Frustrated O(4) quantum rotors on the pyrochlore lattice

Each site of the infinite pyrochlore lattice (corner-sharing tetrahedra) has a unit vector n with 4 components, whose squared angular momentum L² has levels l(l + 2). A site has 6 neighbours.
H = ½ Σ L_i² + 5 Σ_⟨ij⟩ n_i·n_j.
Bound the ground-state energy per site, e.

Bounds are rounded outwards (lower ones down, upper ones up). Gaps come from the printed bounds.

Write the coupling as −15n·γn, where the matrix γ has −1/6 on bonds. Since (Σ n)² ≥ 0 on each tetrahedron, −1 ≤ γ ≤ 1/3, and dropping L² gives e ≥ −5. Next give each bond the share |γ_ij| of its ends' kinetic energy. Its ground state is rotation invariant, and there it is |γ_ij| times the pendulum L² − 30 cos θ, with cos θ = −n_i·n_j, which is tridiagonal on the zonal harmonics C_l, since cos θ C_l = ((l + 2)C_(l+1) + l C_(l−1))/(2l + 2). Its off-diagonal entries are negative, so putting any positive numbers in place of the C_l bounds it by the least ratio of a row's value to its C_l. Successive ratios C_l/C_(l−1) = 0.657, 0.502, 0.389, 0.306, 0.249, 0.255, 1, 1, … give at least −19.72. The shares add up to ½ per site, so e ≥ −9.860.

Completing a square gives L_i² ≥ div F_i − F_i² for any tangent field F_i. For a matrix B = b(γ), let F_i be the part of (Bn)_i tangent to the sphere, and s = n_i·(Bn)_i. Then L_i² ≥ 3(B_ii − s) + s² − (Bn)_i², and s² − 3s ≥ −9/4. What is left of H is a quadratic form in unit vectors, which its extreme eigenvalue bounds, so
e ≥ (3/2) tr b − 9/8 − ½ max(b² + 30γ),
with the trace taken per site and the maximum over −1 ≤ γ ≤ 1/3. Closed walks give tr γ² = 6/6² = 1/6, tr γ³ = −12/6³ = −1/18, tr γ⁴ = 78/6⁴, tr γ⁵ = −300/6⁵ and tr γ⁶ = 1512/6⁶, while tr γ = 0.
b = 2.52 − 3.92γ has tr b = 2.52 and b² + 30γ = 6.3504 + 10.2432γ + 15.3664γ² ≤ 11.474, so e ≥ −3.082.
b = 3.05 − 5.29γ − 2.37γ² has tr b = 2.655 and b² + 30γ = 9.3025 − 2.269γ + 13.5271γ² + 25.0746γ³ + 5.6169γ⁴ ≤ 11.048, so e ≥ −2.667.
b = 3.2 − 5.2γ − 3.79γ² − 1.78γ³ has tr b ≈ 2.66722 and b² + 30γ = 10.24 − 3.28γ + 2.784γ² + 28.024γ³ + 32.8761γ⁴ + 13.4924γ⁵ + 3.1684γ⁶ ≤ 10.96, so e ≥ −2.605.
The spherical model's b = √(10.853 − 30γ) has tr b ≥ 2.6665 by Gauss quadrature, so e ≥ −2.552.

From above, independent rotors with |ψ|² = exp(κ cos θ), about axes that sum to zero on each tetrahedron, have ⟨cos θ⟩ = m(κ) = I₂(κ)/I₁(κ) and energy (3/8)κm − 5m². At κ = 5.1, m = 0.72435 and e ≤ −1.238. Let |ψ|² be the distribution of the directions of Gaussian vectors, each component with covariance R = (10 + 1.4 − 30γ)^(−1/2). Their correlation ρ ≤ −0.20665 across bonds gives ⟨n_i·n_j⟩ = (9π/32)ρ ₂F₁(½, ½; 3; ρ²) ≤ −0.18324. The kinetic energy is ⅛ of the Fisher information under rotations, which forgetting the lengths can't raise. So it is at most (3/2)(R_ii (R⁻¹)_ii − 1) ≤ 0.81146, and e ≤ 0.81146 − 15 × 0.18324 ≤ −1.937.

The table collects the lower bounds, by the degree of b. Gaps to −1.937 are relative to the best trial state's |e|, 1.937.
method | e ≥ | gap | seconds
single bonds | −9.860 | 409% | –
degree 1 | −3.082 | 59% | 0.005
degree 2 | −2.667 | 38% | 0.01
degree 3 | −2.605 | 34% | 0.01
degree 5 | −2.559 | 32% | 0.03
degree 8 | −2.553 | 32% | 0.1
square root | −2.552 | 32% | 0.1
So −2.552 ≤ e ≤ −1.937. Second-order perturbation theory gives −(3 × 25)/12 ≈ −6.250, below the proved floor.

With the coupling scaled, and the better lower bound's gap relative to the size of the upper bound:
factor | e ≥ (bonds) | e ≥ (square root) | e ≤ | state | gap
1/8 | −0.492 | −0.101 | −0.064 | Gaussian | 58%
1/4 | −1.515 | −0.329 | −0.220 | Gaussian | 50%
1/2 | −4.059 | −0.963 | −0.688 | Gaussian | 40%
2 | −22.46 | −6.24 | −4.89 | Gaussian | 28%
4 | −49.08 | −14.37 | −11.46 | product | 25%
16 | −217.59 | −67.97 | −61.97 | product | 9.7%